Choosing N-representability conditions beyond P, Q and G: 10 electrons in 8 orbitals of thioketene with its C1–C2–S angle at 140°

Thioketene (C₂H₂S, SMILES C=C=S, with its heavy atoms numbered from the left), with its C1–C2–S angle set to 140°. It lies in the xy plane. Bond lengths in Å: C1–C2 1.29; C2–S 1.56. We keep 10 electrons in 8 localized RHF/6-31G orbitals, and freeze the other 20. Filled in the mean field: 1 = σ(C1–C2), 2 = s(S), 3 = π(C2–S), 4 = πz(C1–C2), 5 = pz(S). Empty: 6 = π*(C2–S), 7 = πz*(C1–C2), 8 = σ*(C1–C2).

H = Σ h_pq E_pq + ½ Σ (pq|rs)(E_pq E_rs − δ_qr E_ps), where E_pq = a_p†a_q + b_p†b_q, and a and b annihilate up and down electrons. Our bounds are for this finite model, defined by these rounded integrals, with h_pq = h_qp, (pq|rs) = (qp|rs) = (rs|pq) and all others zero. Repulsion integrals under 10 were replaced by their mean field. All energies are in millihartree.
h11 = −4289, h22 = −3635, h33 = −3512, h44 = −3367, h55 = −3353, h66 = −3414, h77 = −3168, h88 = −2878, h12 = 15, h13 = −43, h16 = −55, h18 = 220, h23 = −44, h28 = −7, h36 = −144, h38 = −13, h45 = −172, h47 = 350, h57 = 24, h68 = −71
(11|11) = 760, (11|22) = 209, (11|33) = 329, (11|44) = 526, (11|55) = 250, (11|66) = 438, (11|77) = 510, (11|88) = 689, (22|22) = 565, (22|33) = 380, (22|44) = 204, (22|55) = 448, (22|66) = 336, (22|77) = 239, (22|88) = 208, (33|33) = 410, (33|44) = 295, (33|55) = 368, (33|66) = 406, (33|77) = 320, (33|88) = 322, (44|44) = 467, (44|55) = 244, (44|66) = 364, (44|77) = 461, (44|88) = 513, (55|55) = 448, (55|66) = 334, (55|77) = 275, (55|88) = 248, (66|66) = 472, (66|77) = 392, (66|88) = 427, (77|77) = 479, (77|88) = 516, (88|88) = 680
(13|13) = 15, (14|14) = 70, (16|16) = 33, (17|17) = 27, (18|18) = 142, (23|23) = 50, (25|25) = 83, (26|26) = 40, (27|27) = 11, (35|35) = 18, (36|36) = 123, (38|38) = 10, (45|45) = 12, (46|46) = 10, (47|47) = 135, (48|48) = 30, (56|56) = 10, (57|57) = 36, (67|67) = 15, (68|68) = 28, (78|78) = 42
(11|13) = 14, (11|16) = 29, (11|18) = −17, (11|28) = 11, (11|36) = 130, (11|38) = 12, (11|47) = −20, (11|57) = −71, (22|18) = −24, (22|28) = −15, (22|36) = −106, (22|45) = 10, (22|47) = −43, (22|57) = 74, (22|68) = −12, (33|18) = −52, (33|23) = 11, (33|45) = 23, (33|47) = −70, (33|57) = 15, (44|16) = 13, (44|36) = 91, (44|57) = −63, (55|18) = −26, (55|36) = −60, (55|45) = 17, (55|47) = −48, (55|57) = 56, (55|68) = −12, (66|18) = −82, (66|36) = 74, (66|45) = 26, (66|47) = −91, (66|57) = −13, (77|18) = −14, (77|36) = 90, (77|47) = −18, (77|57) = −57, (88|13) = 11, (88|16) = 21, (88|28) = 10, (88|36) = 124, (88|38) = 10, (88|57) = −73
(13|16) = 21, (13|18) = 11, (13|68) = −17, (14|17) = −10, (14|58) = −10, (14|78) = 50, (16|36) = −10, (16|38) = −13, (16|68) = −26, (17|48) = 27, (18|36) = −38, (18|45) = −27, (18|47) = 106, (23|26) = −44, (25|27) = 29, (35|56) = −11, (36|47) = −34, (36|57) = −47, (38|68) = 15, (45|47) = −37, (46|67) = −11

How cheaply can we bound the energy E of the lowest singlet to within 3? The variational 2-RDM (two-electron reduced density matrix) lower bound, or bootstrap, is a semidefinite program. Its unknowns are the one- and two-body moments (expectation values), and it minimizes ⟨H⟩ under conditions that the true state meets. The moments that it finds, the minimizer, need not be those of any state. They can be taken real, and averaged over spin rotations and the changes of orbitals' signs that leave H unchanged. We start with the sum rules ⟨N⟩ = 10, ⟨E_pq N⟩ = 10⟨E_pq⟩ and ⟨S²⟩ = 0, and with ⟨O†O⟩ ≥ 0 for every O that removes two electrons (the P condition), adds two (Q) or moves one (G). At each step we try further conditions, going on to larger ones, up to a limit, if none gains much. We shortlist them by their results, and from that list keep the cheapest that meets the target, or else the cheapest that gains at least nine tenths as much as the best.

For orbital 1, say, α1 = a1†a1, β1 = b1†b1, α1′ = 1 − α1, n1 = E11, m1 = 2 − n1, S1 is its spin, and z1, s1 and d1 project on zero, single and double occupation. A configuration lists the number of electrons in each orbital. The upper bound comes from a truncated configuration-interaction (CI) trial state, here multireference CISD (up to two electrons moved from 22222000 or 22022200), at −21228.74. Its main configurations, with their weights rounded down, are 22222000 91.8%, 22022200 3.1%, 22202020 2.4%, 22121110 0.65%, 12212011 0.63%, 22122100 0.22%. We build several such states with the help of full CI, which is affordable here, and pick one with a small error. Full CI also guides the search, by showing how much is left to gain. Numbers are computed in floating point unless they are called proved. Proved bounds are rounded outwards. Unproved energies and gains can be off by 1 in their last digit, as we round them so that they add up. Working uses the printed numbers, an expectation value given without working uses the unrounded moments, and a 0 may be a small number rounded.

Step 1. P, Q and G give −21237.66, which leaves a gap of 8.92. We show a few of the moments, rounded, in units of 10⁻⁴. We mostly pick ones that differ a lot from the trial state's, or that a test below depends on.
moment | meaning | trial state | minimizer
z1 | σ(C1–C2) empty | 25 | 55
m1n6 | holes in σ(C1–C2) times electrons in π*(C2–S) | 41 | 293
m1n8 | holes in σ(C1–C2) times electrons in σ*(C1–C2) | 162 | 258
n6n7 | electrons in π*(C2–S) times electrons in πz*(C1–C2) | 139 | 367
S1·S7 | spin correlation of σ(C1–C2) and πz*(C1–C2) | 17 | 34
E81² | a pair from σ(C1–C2) to σ*(C1–C2) | −895 | −1115
E81E74 | electrons from σ(C1–C2) to σ*(C1–C2) and from πz(C1–C2) to πz*(C1–C2) | −1409 | −1645
Against the trial state, the minimizer changes the terms of H that move no electrons by +15.5. Among the others, it saves most on moving two electrons from σ(C1–C2) and πz(C1–C2) to πz*(C1–C2) and σ*(C1–C2) (−5.8), then a pair from σ(C1–C2) to σ*(C1–C2) (−3.1), then two electrons from π(C2–S) and pz(S) to π*(C2–S) and πz*(C1–C2) (−2.7).
With K = n6 + n7 + n8 electrons excited, ⟨K(K − 1)⟩/⟨K⟩ would be 1 for double excitations alone. It is 1.06 in the trial state and 1.48 in the minimizer, whose excitations come in larger bunches.

To find the numbered tests, we scan thousands of simple inequalities at the minimizer, and pick a few that it breaks, favouring short ones with a large estimated gain. For contrast, we sometimes add one that it meets.

(1) The spin of πz*(C1–C2) can couple to σ(C1–C2) only while that holds one electron, and S1·S7 is −¾ in a singlet and ¼ in a triplet. So S1·S7 ≤ ¼ s1.
⟨¼ s1 − S1·S7⟩ = ¼(68) − 34 = −17, which is impossible. The trial state gives 4.3. Mixing in 17/21.3 ≈ 80% of the trial state would repair it, so alone it can close at most that much of the gap.

(2) X = α6 + α8 − α1′ takes integer values, so X(X − 1) ≥ 0.
⟨½X(X − 1)⟩ = ⟨α1′ − α1′α6 − α1′α8 + α6α8⟩ = 89 − 72 − 79 + 38 = −24, which is impossible. The trial state gives 6.2. So alone it can close at most 24/30.2 ≈ 79% of the gap.

(3) Let T = S2 + S7 + S8, the spin of s(S), πz*(C1–C2) and σ*(C1–C2), and X = s7 − s2 − s8. If just 7 is singly occupied, X = 1 and a spin is left over, so T² ≥ ¾. Otherwise X ≤ 0. So T² ≥ ¾X.
⟨T² − ¾X⟩ = ⟨(3/2) s2 + (3/2) s8 + 2 S2·S7 + 2 S2·S8 + 2 S7·S8⟩ = (3/2)(3) + (3/2)(81) + 2(0) + 2(0) + 2(−55) = 16, so it holds. The trial state gives 67.

Erdahl's T1 condition is ⟨O†O + OO†⟩ ≥ 0 for any sum O of products of three annihilators. The three-body terms cancel. T2 is like T1, but for products of a creator followed by two annihilators. Braces limit O to some orbitals. Three sets in braces give the orbitals for each of O's three factors. Doublet or quartet limits O to that spin. We can ask that a few orbitals have a positive reduced density matrix, with only the electron numbers and spins that the other orbitals can complete. Its higher moments are new unknowns, shared with any other condition on those orbitals.
A condition's cost is its number of Lagrange multipliers: one for an equation or inequality, and r(r + 1)/2 for each spin block with r rows, which makes 6304 for P, Q and G. Its least eigenvalue is that of its matrix at the current minimizer, in the moments' units, with a row for each distinct product of operators. Its gain is the rise in the bound when we add it and solve again. A density matrix has a row for each allowed state. Higher moments are chosen to make the least eigenvalue as large as possible, even where kept conditions share them.
To search for good orbitals for a type of condition, we estimate the gains of many choices, solve with up to three of the most promising, and list the best. Other candidates may just take the orbitals of a numbered test. In all we solve with 14 conditions, and list 9.
condition | cost | least eigenvalue | gain
(1) alone | 1 | – | 0.15
(2) alone | 1 | – | 0.22
(1) for every choice of orbitals | 56 | – | 0.20
density matrix of {1,4,8} | 105 | −1.8 | 0.37
density matrix of {1,6,8} | 105 | −1.8 | 0.47
T1 on {1,8}{6,8}{4,7,8} | 199 | −24 | 0.54
T1 on {1,3,6,8} | 220 | −44 | 1.08
quartet T2 on {1,3,6,8} | 300 | −32 | 0.69
T2 on {1,3,4,5,7}†{1}{4,6,8} | 585 | −27 | 0.67
We keep T1 on {1,3,6,8}, and the gap falls to 7.84.

Step 2.
moment | meaning | trial state | minimizer
d8 | σ*(C1–C2) doubly occupied | 23 | 43
m5 | holes in pz(S) | 100 | 188
m1n6 | holes in σ(C1–C2) times electrons in π*(C2–S) | 41 | 208
S4·S8 | spin correlation of πz(C1–C2) and σ*(C1–C2) | 17 | 33
E81E74 | electrons from σ(C1–C2) to σ*(C1–C2) and from πz(C1–C2) to πz*(C1–C2) | −1409 | −1564
⟨K(K − 1)⟩/⟨K⟩ is 1.39, against 1.06 in the trial state.

(4) W = S7·S8 − 3 S4·S8 vanishes unless σ*(C1–C2) has an unpaired electron. If only orbital 7 has one too, W ≥ −¾, and if only 4 has, W ≥ −¾. If both have, W is −½ in the quartet and ½ ± ½√13 in the doublets. So, rounding down, W ≥ −(11/8) s8.
⟨(11/8) s8 + S7·S8 − 3 S4·S8⟩ = (11/8)(76) + (−50) − 3(33) = −44.5, which is impossible. The trial state gives 34. So alone it can close at most 44.5/78.5 ≈ 57% of the gap.

(5) The spin of σ*(C1–C2) can't pair fully with σ(C1–C2) and πz*(C1–C2) at once. They have spin j ≤ 1, and its product with a spin ½ is at least −(j + 1)/2. So S8·(S1 + S7) ≥ −s8.
⟨s8 + S1·S8 + S7·S8⟩ = 76 + (−41) + (−50) = −15, which is impossible. The trial state gives 13.8. So alone it can close at most 15/28.8 ≈ 52% of the gap.

We solve with 21 conditions, and list 12. From a long list like this one we also drop some at random, but never the best of all.
condition | cost | least eigenvalue | gain
(4) alone | 1 | – | 0.10
(5) alone | 1 | – | 0.08
(5) for every choice of orbitals | 168 | – | 0.10
T1 on {1,4,7,8} | 220 | −17 | 0.37
quartet T2 on {1,4,5,7} | 300 | −19 | 0.32
quartet T2 on {1,3,6,8} | 300 | −13 | 0.32
doublet T2 on {1,4,5,8}†{1,4}{7,8} | 528 | −20 | 0.39
T1 on {6,8}{1,3,6}{4,5,7} | 681 | −29 | 0.95
T1 on {1,4,5,7,8} | 875 | −24 | 1.06
T1 on {1,7}{4,6,8}{1,3,4,5,6,7,8} | 1716 | −25 | 1.31
density matrices of {1,3,4,8} and {1,3,6,8} | 1804 | −0.73 | 2.18
T2 on {1,3,4,7,8}†{1,8}{4,6,8} | 1865 | −22 | 0.91
We keep the density matrices of {1,3,4,8} and {1,3,6,8}, and the gap falls to 5.66.

Step 3.
moment | meaning | trial state | minimizer
m5 | holes in pz(S) | 100 | 176
n7 | electrons in πz*(C1–C2) | 694 | 826
m4n7 | holes in πz(C1–C2) times electrons in πz*(C1–C2) | 1104 | 1298
E74² | a pair from πz(C1–C2) to πz*(C1–C2) | −3079 | −3286
E54n7 | an electron from πz(C1–C2) to pz(S), times electrons in πz*(C1–C2) | 158 | 246
⟨K(K − 1)⟩/⟨K⟩ is 1.33, against 1.06 in the trial state.

(6) This tests the amplitude for moving an electron from πz(C1–C2) to pz(S) with the T2 operators u = a1†a4a7, v = a1†a5a7, w = b1†a4b7 and x = b1†a5b7, writing (u,v) for ⟨u†v + vu†⟩.
(u,u) = ⟨α1′α4α7 + α1α4′α7′⟩ = ⟨α4′ − α1′α4′ + α1′α7 − α4′α7⟩ = 343 − 18 + 26 − 338 = 13
(v,v) = ⟨α1′α5α7 + α1α5′α7′⟩ = ⟨α5′ − α1′α5′ + α1′α7 − α5′α7⟩ = 88 − 14 + 26 − 87 = 13
(w,w) = ⟨β1′α4β7 + β1α4′β7′⟩ = ⟨α4′ − β1′α4′ + β1′β7 − α4′β7⟩ = 343 − 39 + 26 − 310 = 20
(x,x) = ⟨β1′α5β7 + β1α5′β7′⟩ = ⟨α5′ − β1′α5′ + β1′β7 − α5′β7⟩ = 88 − 16 + 26 − 44 = 54
(u,v) = ⟨−a5†a4 + a5†a4α1′ + a5†a4α7⟩ = −52 + 12 + 53 = 13
(u,w) = ⟨a1†b7†b1a7⟩ = −17
(u,x) = 0
(v,w) = 0
(v,x) = ⟨a1†b7†b1a7⟩ = −17
(w,x) = ⟨−a5†a4 + a5†a4β1′ + a5†a4β7⟩ = −52 + 7 + 70 = 25
For O = 2u − 2v + 2w − x, (O,O) = 4(13) + 4(13) + 4(20) + 54 − 8(13) + 8(−17) − 4(0) − 8(0) + 4(−17) − 4(25) = −170, which is impossible. The trial state gives 64. So alone it can close at most 170/234 ≈ 73% of the gap.

We solve with 21 conditions, and list 12.
condition | cost | least eigenvalue | gain
(6) alone | 1 | – | 0.04
density matrix of {4,6,7} | 105 | −2.3 | 0.07
quartet T2 on {4,5,6,7} | 300 | −18 | 0.11
T1 on {1,4,5,7,8} | 875 | −23 | 0.49
density matrix of {1,4,5,7} | 902 | −0.47 | 0.37
T2 on {4,5,7}†{3,6,8}{1,3,6,8} | 1206 | −35 | 0.28
T1 on {1,4,6,8}{4,5,7,8}{4,5,7,8} | 1411 | −25 | 0.57
T1 on {1,7}{4,6,8}{1,3,4,5,6,7,8} | 1716 | −15 | 0.28
T1 on {1,4,5,6,7,8} | 2695 | −25 | 0.78
T2 on {3,4,5,6,7}†{3,4,6,7}{3,4,6,7} | 3705 | −49 | 0.18
quartet T2 on {3,4,5,6,7,8} | 4095 | −35 | 0.61
T1 on {1,4,6,7,8}{1,4,6,7,8}{3,4,5,6,7,8} | 4560 | −27 | 0.92
We keep T1 on {1,4,6,7,8}{1,4,6,7,8}{3,4,5,6,7,8}, and the gap falls to 4.74.

Step 4.
moment | meaning | trial state | minimizer
m5 | holes in pz(S) | 100 | 162
n6 | electrons in π*(C2–S) | 813 | 910
n7 | electrons in πz*(C1–C2) | 694 | 799
E74² | a pair from πz(C1–C2) to πz*(C1–C2) | −3079 | −3249
E81E74 | electrons from σ(C1–C2) to σ*(C1–C2) and from πz(C1–C2) to πz*(C1–C2) | −1409 | −1510
Against the trial state, the minimizer changes the terms of H that move no electrons by +11.3. Among the others, it saves most on moving a pair from πz(C1–C2) to πz*(C1–C2) (−2.3), then two electrons from σ(C1–C2) and πz(C1–C2) to πz*(C1–C2) and σ*(C1–C2) (−2.3), then a pair from σ(C1–C2) to σ*(C1–C2) (−1.6).

T2′ extends T2 by letting each of its two squares add its own single annihilators, on any of the same orbitals, to O.
We solve with 13 conditions, and list 9.
condition | cost | least eigenvalue | gain
density matrices of {1,2,8}, {2,3,6}, {2,3,8} and {4,5,7} | 420 | −0.48 | 0.10
density matrix of {1,4,5,7} | 902 | −0.24 | 0.30
T2 on {3,5,6,7}†{5,7}{4,6,7} | 1200 | −4.1 | 0.01
quartet T2 on {1,4,5,7,8} | 1275 | −7.7 | 0.10
T1 on {1,3,4,5,6,7,8} | 6958 | −16 | 0.40
T2′ on {3,4,5,6,7}†{4,5,6,7}{3,4,5,6,7} | 9790 | −20 | 0.21
quartet T2 on {1,3,4,5,6,7,8} | 10878 | −16 | 0.70
all of T1 | 15792 | −16 | 0.54
quartet T2 | 25200 | −16 | 0.77
We keep quartet T2 on {1,3,4,5,6,7,8}, and the gap falls to 4.04.

Step 5.
moment | meaning | trial state | minimizer
m4 | holes in πz(C1–C2) | 598 | 676
n6 | electrons in π*(C2–S) | 813 | 892
n7 | electrons in πz*(C1–C2) | 694 | 798
E74² | a pair from πz(C1–C2) to πz*(C1–C2) | −3079 | −3238
E81E74 | electrons from σ(C1–C2) to σ*(C1–C2) and from πz(C1–C2) to πz*(C1–C2) | −1409 | −1511

We solve with 7 conditions, and list 5.
condition | cost | least eigenvalue | gain
quartet T2 on {1,2,3,6,7,8} | 4095 | −3.1 | 0.02
T1 on {1,3,4,5,6,7,8} | 6958 | −4.4 | 0.10
all of T1 | 15792 | −8.9 | 0.16
quartet T2 | 25200 | −7.9 | 0.07
T2′ on {1,3,4,5,6,7,8} | 74781 | −26 | 1.66
The last addition has cut the gain of quartet T2 from 0.77 to 0.07. We keep T2′ on {1,3,4,5,6,7,8}, and the gap falls to 2.38.

These five additions cost 92243, and meet the target. Leaving out each addition in turn would lose 0.00, 0.00, 0.00, 0.00 and 1.66. So quartet T2 on {1,3,4,5,6,7,8}, the costliest that the target can spare, could now be dropped, which would save 10878 and leave a gap of 2.38. For comparison, P, Q and G would leave 4.60 with all of T1 at a cost of 15792, or 2.28 with all of T2′ at a cost of 164856.

For the conditions that we kept, the Lagrange multipliers write H as a constant plus terms with nonnegative expectation values (a sum-of-squares certificate, too long to print). Rounding them and the trial state, checking in exact arithmetic and rounding the result outwards proves −21231.12 ≤ E ≤ −21228.73.
Evaluating the certificate in the trial state shows where the remaining gap is, rounded so as to add up: 0.01 in P, 0.16 in Q, 0.32 in G and 1.89 in T2′ on {1,3,4,5,6,7,8}. The other conditions have under 0.01 each. Full CI gives −21230.79, so 2.05 of the gap is the trial state's own error.